A strict-correlation bound on the ground state of four electrons hopping on 7 sites of a triangular lattice

A finite lattice model has four spin-polarized electrons, at most one per site. Along two unit vectors at 60°, the sites are A (3,0), B (1,1), C (2,1), D (0,2), E (1,2), F (2,2), G (0,3):

      A
   B C
  D E F
   G

The gate-screened pair energy 120(1/r − 1/√(r² + 16)) is rounded to w = 91, 42, 33, 20, 16 at squared distances r² = 1, 3, 4, 7, 9. An attraction −w to each of C and G (−130 on the site itself) gives the rounded site energies v = A −107, B −133, C −163, D −133, E −182, F −133, G −163. With n_i counting the particles on site i, the Hamiltonian is Ĥ = T + Σ v_i n_i + W, where W is the total repulsion and T hops with amplitude −t = −15 along the bonds AC, BC, BD, BE, CE, CF, DE, DG, EF, EG. E₀ is its lowest eigenvalue.

Bounds are rounded outwards (lower ones down, upper ones up). Gaps come from the printed numbers.

The pair energies are
   B  C  D  E  F  G
A 42 91 20 33 42 16
B    91 91 91 42 42
C       42 91 91 33
D          91 33 91
E             91 91
F                42

Upper bounds. Without hopping, the best configuration (list of occupied sites) is ABFG, with repulsion 42 + 42 + 16 + 42 + 42 + 42 = 226 and site energy −536, so E₀ ≤ −310. A trial vector from diagonalizing 35 states gives E₀ ≤ −344.46, with ⟨n⟩ = A 0.95, B 0.66, C 0.15, D 0.25, E 0.16, F 0.86, G 0.96 (rounding makes them total 3.99). Gaps are relative to the 34.46 that hopping gains.

Lower bounds. For any potential u, Ĥ = (T + Σ (v_i + u_i) n_i) + (W − Σ u_i n_i). The first part describes free fermions, and is at least the sum of its lowest filled levels, which are rounded down here. The second is classical, and is at least its minimum over the 35 configurations.
1. Take u = 0. The filled levels sum to −211.27 − 171.41 − 150.88 − 140.23 = −673.79. The classical minimum is 226, at ABFG. So E₀ ≥ −447.79 (gap 300%).
2. Take u = −v, which leaves bare hopping. The filled levels sum to −49.14 − 18.50 − 3.08 + 0.00 = −70.72. The classical minimum is 226 − 536 = −310, at ABFG. So E₀ ≥ −380.72 (gap 105%).
3. Take the mean field of the trial occupations, Σ_{j≠i} w_ij ⟨n_j⟩, rounded and shifted: u = (0, 64, 179, 113, 190, 41, 18). The filled levels sum to −148.83 − 109.37 − 97.24 − 77.69 = −433.13. The classical minimum is 368 − 482 = −114, at ACDE. So E₀ ≥ −547.13 (gap 588%).
4. Maximize over u, which is Kohn–Sham theory with the strictly correlated functional, and round: u = (0, 45, 93, 58, 120, 39, 49). The filled levels sum to −132.44 − 115.85 − 104.55 − 94.58 = −447.42. The classical minimum is 226 − 133 = 93, at ABFG (tied with ACDG, ACEG, ADEF and CDFG). So E₀ ≥ −354.42 (gap 29%).

Before u is rounded, mixtures of the free ground states and of the classical minima share one density, A 0.94, B 0.66, C 0.24, D 0.24, E 0.20, F 0.82, G 0.90 (uncertified). The determinant of the filled levels is itself a trial state, with energy at most −340.6. The gap of 9.96 has two sources: the trial vector lies 2.57 above step 4's sum of levels and 7.39 above its classical minimum. Eight of the vector's likeliest configurations are
configuration | repulsion W | Σu | W − Σu above its minimum | probability
ABFG | 42 + 42 + 16 + 42 + 42 + 42 = 226 | 133 | 0 | 0.518
ADFG | 20 + 42 + 16 + 33 + 91 + 42 = 244 | 146 | 5 | 0.167
AEFG | 33 + 42 + 16 + 91 + 91 + 42 = 315 | 208 | 14 | 0.077
ABEG | 42 + 33 + 16 + 91 + 42 + 91 = 315 | 214 | 8 | 0.046
ABCG | 42 + 91 + 16 + 91 + 42 + 33 = 315 | 187 | 35 | 0.037
ACDG | 91 + 20 + 16 + 42 + 33 + 91 = 293 | 200 | 0 | 0.029
ACFG | 91 + 42 + 16 + 91 + 33 + 42 = 315 | 181 | 41 | 0.027
BCFG | 91 + 42 + 42 + 91 + 33 + 42 = 341 | 226 | 22 | 0.026

Changing the hopping, with u optimized anew and each gap relative to that hopping's gain:
t | E₀ ≥, with u = 0 | E₀ ≥, best u | E₀ ≤ | gap
2 | −417.5 | −311.27 | −310.75 | 69%
5 | −422.6 | −317.55 | −314.76 | 59%
15 | −447.8 | −354.42 | −344.46 | 29%
20 | −463.4 | −375.50 | −363.47 | 22%
50 | −583.2 | −510.21 | −492.15 | 9.9%
200 | −1281.5 | −1210.12 | −1188.07 | 2.5%